The order of the low levels of LiHeH₂⁵⁺ (T shape, R = 1.25 bohr)

Two electrons move in the continuum around fixed nuclei: H(1), H(2) and Li are each a distance R from He, with H(1) and H(2) opposite and Li at right angles to them, where R = 1.25. In atomic units Ĥ = h₁ + h₂ + 1/r₁₂, with h = −∇²/2 − 2/r_He − 1/r_H(1) − 1/r_H(2) − 3/r_Li. Energies omit the nuclear repulsion, 2·2/1.25 + 6/1.25 + 2·3/1.768 + 1/2.5 ≈ 11.794. The point group is C2v, with He at (0, 0, −0.54), H(1) at (0, 1.25, −0.54), H(2) at (0, −1.25, −0.54) and Li at (0, 0, 0.71). Levels are numbered 1¹A₁, 2¹A₁, … in each sector. How much of their order can be proved?

Bounds are rounded outwards (lower ones down, upper ones up). Gaps come from the printed numbers.

The states of h below −1.85 are counted by the eigenvalues above 1 of its Birman–Schwinger kernel. Expanding that in 1540 Sturmians, with a bound on the rest, shows that eigenvalue number 14 is at most 0.963, so there are only 13: 6×a₁ + 3×b₂ + 3×b₁ + a₂. Gaussian orbitals |i⟩ approximate those, and 3×a₁ + b₂ + 2×b₁ more allow for correlation. Bounds on their residuals prove h ≥ Σ eᵢ|i⟩⟨i| − 1.85(1 − P), where P projects on all 19. These are the main ones used below, with their radius about the centre of charge, their mean inverse distance from each kind of centre (which shows where they sit) and their e:

orbital | √⟨r²⟩ | ⟨1/r_He⟩ | ⟨1/r_H(1)⟩ | ⟨1/r_Li⟩ | e
1a₁ | 0.834 | 1.00 | 0.61 | 2.76 | −7.379
2a₁ | 0.929 | 2.04 | 0.78 | 1.19 | −5.570
1b₂ | 1.34 | 0.88 | 0.92 | 0.77 | −4.021
1b₁ | 1.34 | 0.84 | 0.59 | 0.88 | −3.566
3a₁ | 1.7 | 0.84 | 0.78 | 0.69 | −3.201
4a₁ | 1.6 | 0.89 | 0.62 | 0.82 | −2.818
2b₂ | 1.7 | 0.65 | 0.68 | 0.80 | −2.731
5a₁ | 2.0 | 0.61 | 0.57 | 0.81 | −2.602

Without repulsion a configuration has its bare energy, the sum of its e. A state with an electron outside P is only known to lie above −7.379 − 1.85 = −9.229, a ceiling on every bound from these orbitals. Bazley's projection restores part of the repulsion: by Cauchy–Schwarz, 1/r₁₂ is at least the operator that is (Q r₁₂ Q)⁻¹ on a set Q of configurations and 0 elsewhere, so that replacement lowers every level. Here Q holds all 361 products, and the true Ĥ in the same space gives upper bounds (16 s). Each gap is relative to the level's distance below the one-electron ion at −7.377.

level | leading configuration (uncertified) | its bare energy | lower | upper | gap
1¹A₁ | (1a₁)² 92% | −7.379 − 7.379 = −14.758 | −13.353 | −13.241 | 1.9%
1³A₁ | 1a₁ 2a₁ over 99% | −7.379 − 5.570 = −12.949 | −12.187 | −12.165 | 0.46%
2¹A₁ | 1a₁ 2a₁ 90% | −7.379 − 5.570 = −12.949 | −11.826 | −11.691 | 3.1%
1³B₂ | 1a₁ 1b₂ 98% | −7.379 − 4.021 = −11.400 | −10.722 | −10.693 | 0.87%
1¹B₂ | 1a₁ 1b₂ 96% | −7.379 − 4.021 = −11.400 | −10.665 | −10.611 | 1.7%
1³B₁ | 1a₁ 1b₁ 97% | −7.379 − 3.566 = −10.945 | −10.213 | −10.190 | 0.82%
1¹B₁ | 1a₁ 1b₁ 95% | −7.379 − 3.566 = −10.945 | −10.131 | −10.087 | 1.6%
3¹A₁ | (2a₁)² 59% | −5.570 − 5.570 = −11.140 | −10.083 | −10.003 | 3.0%
2³A₁ | 1a₁ 3a₁ 98% | −7.379 − 3.201 = −10.580 | −9.993 | −9.965 | 1.1%
4¹A₁ | 1a₁ 3a₁ 59% | −7.379 − 3.201 = −10.580 | −9.937 | −9.851 | 3.5%
3³A₁ | 1a₁ 4a₁ 91% | −7.379 − 2.818 = −10.197 | −9.580 | −9.532 | 2.2%
5¹A₁ | 1a₁ 4a₁ 86% | −7.379 − 2.818 = −10.197 | −9.515 | −9.417 | 4.8%
2³B₂ | 1a₁ 2b₂ 97% | −7.379 − 2.731 = −10.110 | −9.472 | −9.421 | 2.5%
2¹B₂ | 1a₁ 2b₂ 92% | −7.379 − 2.731 = −10.110 | −9.430 | −9.352 | 3.9%
4³A₁ | 1a₁ 5a₁ 94% | −7.379 − 2.602 = −9.981 | −9.399 | −9.360 | 2.0%

The same calculation puts every other level at −9.347 or above, so exactly 8·1 + 7·3 = 29 states lie lower, counting each level's spin and spatial degeneracy. The proved order is 1¹A₁ < 1³A₁ < 2¹A₁ < 1³B₂ < 1¹B₂ < 1³B₁ < 1¹B₁ < 3¹A₁ < 2³A₁ < 4¹A₁ < 3³A₁ < {5¹A₁, 2³B₂, 2¹B₂, 4³A₁}, with chains of overlapping enclosures in braces. Within braces, 5¹A₁ and 2³B₂ lie below 4³A₁. Repulsion puts 1¹B₁ below 3¹A₁, although 1a₁ 1b₁ starts 0.195 above (2a₁)².

Separate Temple–Lehmann bounds with correlated Gaussians narrow 1¹A₁ to [−13.2498927, −13.2498334], 1³A₁ to [−12.1672605, −12.1672142], 2¹A₁ to [−11.70645, −11.70610] and 1³B₂ to [−10.697227, −10.697008].

Where one configuration makes up at least half of both a triplet and a singlet of the same symmetry, the best of these enclosures test Hund's rule. The means are those of the pure configuration in each spin:

configuration | levels | ⟨r₁₂⟩ | ⟨1/r₁₂⟩ | singlet − triplet | lower level
1a₁ 2a₁ | 1³A₁, 2¹A₁ | 1.41, 1.13 | 0.796, 1.26 | [0.4607642, 0.4611605] | triplet
1a₁ 1b₂ | 1³B₂, 1¹B₂ | 1.58, 1.47 | 0.730, 0.850 | [0.032008, 0.086227] | triplet
1a₁ 1b₁ | 1³B₁, 1¹B₁ | 1.49, 1.36 | 0.787, 0.942 | [0.059, 0.126] | triplet
1a₁ 3a₁ | 2³A₁, 4¹A₁ | 1.83, 1.80 | 0.629, 0.714 | [0.028, 0.142] | triplet
1a₁ 4a₁ | 3³A₁, 5¹A₁ | 1.76, 1.71 | 0.704, 0.836 | [0.017, 0.163] | triplet
1a₁ 2b₂ | 2³B₂, 2¹B₂ | 1.73, 1.68 | 0.703, 0.803 | [−0.009, 0.120] | undecided